Quantum bond vibrations in a C₁₆H₁₄ skeleton with two six-membered rings

In a Su–Schrieffer–Heeger model without Coulomb terms, 16 π electrons in all, each of spin ½, move on 16 carbon atoms, bonded along 1–2–3–4–5–6–7–8–9–10–5, 7–11–12–13–14–15–16–11. The one-electron matrix h has −t on each of the 17 bonds, and each t is the coordinate of its own untruncated oscillator, with the potential (t − 1)²/κ and the quantum ω. In units of an unstrained bond's hopping, κ = 1 and ω = 0.05. Enclose the ground energy E, counted from the free oscillators' zero-point energy.

Bounds are rounded outwards (lower ones down, upper ones up), and both terms of a bond's energy are rounded so as to lower it. The tables' gaps come from the printed numbers.

At t = 1, det(x + h) = (x − 1)(x + 1)(x¹⁴ − 16x¹² + 99x¹⁰ − 302x⁸ + 480x⁶ − 385x⁴ + 137x² − 16). The occupied Hückel levels are −2.318, −2.008, −1.664, −1.341, −1.134, −1.000, −0.721, −0.471, which give −21.314. A Lewis structure that doubles 1–2, 3–4, 5–10, 6–7, 8–9, 11–16, 12–13, 14–15, at t = 2, gives E ≤ −8·3 = −24.

At any geometry the electrons' energy is at least −tr|X|, with X = h − μ, and tr|X| ≤ tr(A + XA⁻¹X)/2 for every matrix A > 0. That is quadratic in the t's, so H lies above a set of softened harmonic oscillators. For μ = 0 and a diagonal A, each atom adds −A/2. A bond gains −ct², with c the mean of 1/A on its two atoms, and its ground energy is −c/(1 − κc) + (ω/2)(√(1 − κc) − 1).
A = 2.5, as in McClelland's bound, gives E ≥ −16·1.25 − 17(0.6667 + 0.0057) = −31.4308. Better, take A = 1.9 on the one atom with one bond, 2.4 on the twelve atoms with two bonds and 2.8 on the three atoms with three bonds:
one bond of type 1–2: c = 215/456, 1 − κc = 241/456, energy −0.8922 − 0.0069
eight bonds of type 2–2: c = 5/12, 1 − κc = 7/12, energy −0.7143 − 0.006
seven bonds of type 2–3: c = 65/168, 1 − κc = 103/168, energy −0.6311 − 0.0055
one bond of type 3–3: c = 5/14, 1 − κc = 9/14, energy −0.5556 − 0.005
So E ≥ −(1·1.9 + 12·2.4 + 3·2.8)/2 − 1·0.8991 − 8·0.7203 − 7·0.6366 − 1·0.5606 = −31.2283.

From above, relaxing the bonds to t = 1 + κp, with p the bond order, moves the levels to −3.67, −3.27, −2.75, −2.12, −1.87, −1.68, −1.28, −1.05, at an elastic cost of 7.074. From the unrounded levels, that determinant gives E ≤ −28.313, and mixing in states with one phonon and one electron–hole pair gives E ≤ −28.345 (40 ms). The unrounded levels' HOMO–LUMO gap goes from 0.942 to 2.094. The tables give upper minus lower bound relative to the upper bound's gain over Hückel, here 7.031. The choice A = |X|, with μ at the Fermi level, makes the inequality exact at one geometry. At the relaxed one its diagonal is 1.81, 2.28, 2.14, 2.12, 2.49, 2.10, 2.47, 2.14, 2.24, 2.13, 2.46, 2.17, 2.23, 2.20, 2.23, 2.17. The first two rows are worked above, and each later bound is a separate certificate with a full matrix A.
A | E ≥ | gap
a number | −31.4308 | 44%
by number of bonds | −31.2283 | 41%
|X| with every t ≈ 1.62 | −29.850 | 21%
|X| at the relaxed geometry | −28.449 | 1.5%
optimized (10 ms) | −28.448 | 1.5%

At the relaxed geometry the comparison potential touches the true one and is convex, so for classical nuclei that geometry is the global minimum (to 10⁻⁶ in energy). The optimized A leaves frequencies of 0.54 to 0.80 times ω. Against the determinant it loses 0.135, 0.38% of that in the potential's minimum and 99.62% in zero-point energy, while the phonon admixture gains 0.032. Uncertified:
bonds | Hückel p | relaxed t | mean t in the lower bound
1–2 | 0.88 | 1.94 | 1.93
2–3 | 0.48 | 1.35 | 1.35
3–4 | 0.80 | 1.89 | 1.88
4–5 | 0.44 | 1.34 | 1.34
5–6 | 0.61 | 1.63 | 1.63
5–10 | 0.59 | 1.62 | 1.62
6–7 | 0.63 | 1.64 | 1.64
7–8 | 0.61 | 1.63 | 1.62
7–11 | 0.37 | 1.30 | 1.30
8–9 | 0.67 | 1.67 | 1.67
9–10 | 0.68 | 1.67 | 1.67
11–12, 11–16 | 0.62 | 1.63 | 1.63
12–13, 15–16 | 0.68 | 1.68 | 1.67
13–14, 14–15 | 0.66 | 1.66 | 1.66

one change | range of relaxed t | E ≥, relaxed A | E ≥, optimized A | E ≤ | gap
ω = 0.03 | as above | −28.395 | −28.395 | −28.332 | 0.90%
ω = 0.3 | as above | −29.121 | −29.104 | −28.483 | 8.7%
ω = 0.5 | as above | −29.659 | −29.612 | −28.578 | 14%
ω = 1 | as above | −31.003 | −30.830 | −28.772 | 28%
κ = 0.1 | 1.04 to 1.09 | −22.026 | −22.026 | −22.011 | 2.2%
κ = 0.2 | 1.07 to 1.18 | −22.737 | −22.737 | −22.709 | 2.0%
κ = 0.3 | 1.10 to 1.27 | −23.449 | −23.449 | −23.409 | 1.9%
κ = 1.2 | 1.35 to 2.13 | −29.884 | −29.883 | −29.765 | 1.4%
κ = 1.5 | 1.41 to 2.43 | −32.042 | −32.041 | −31.903 | 1.3%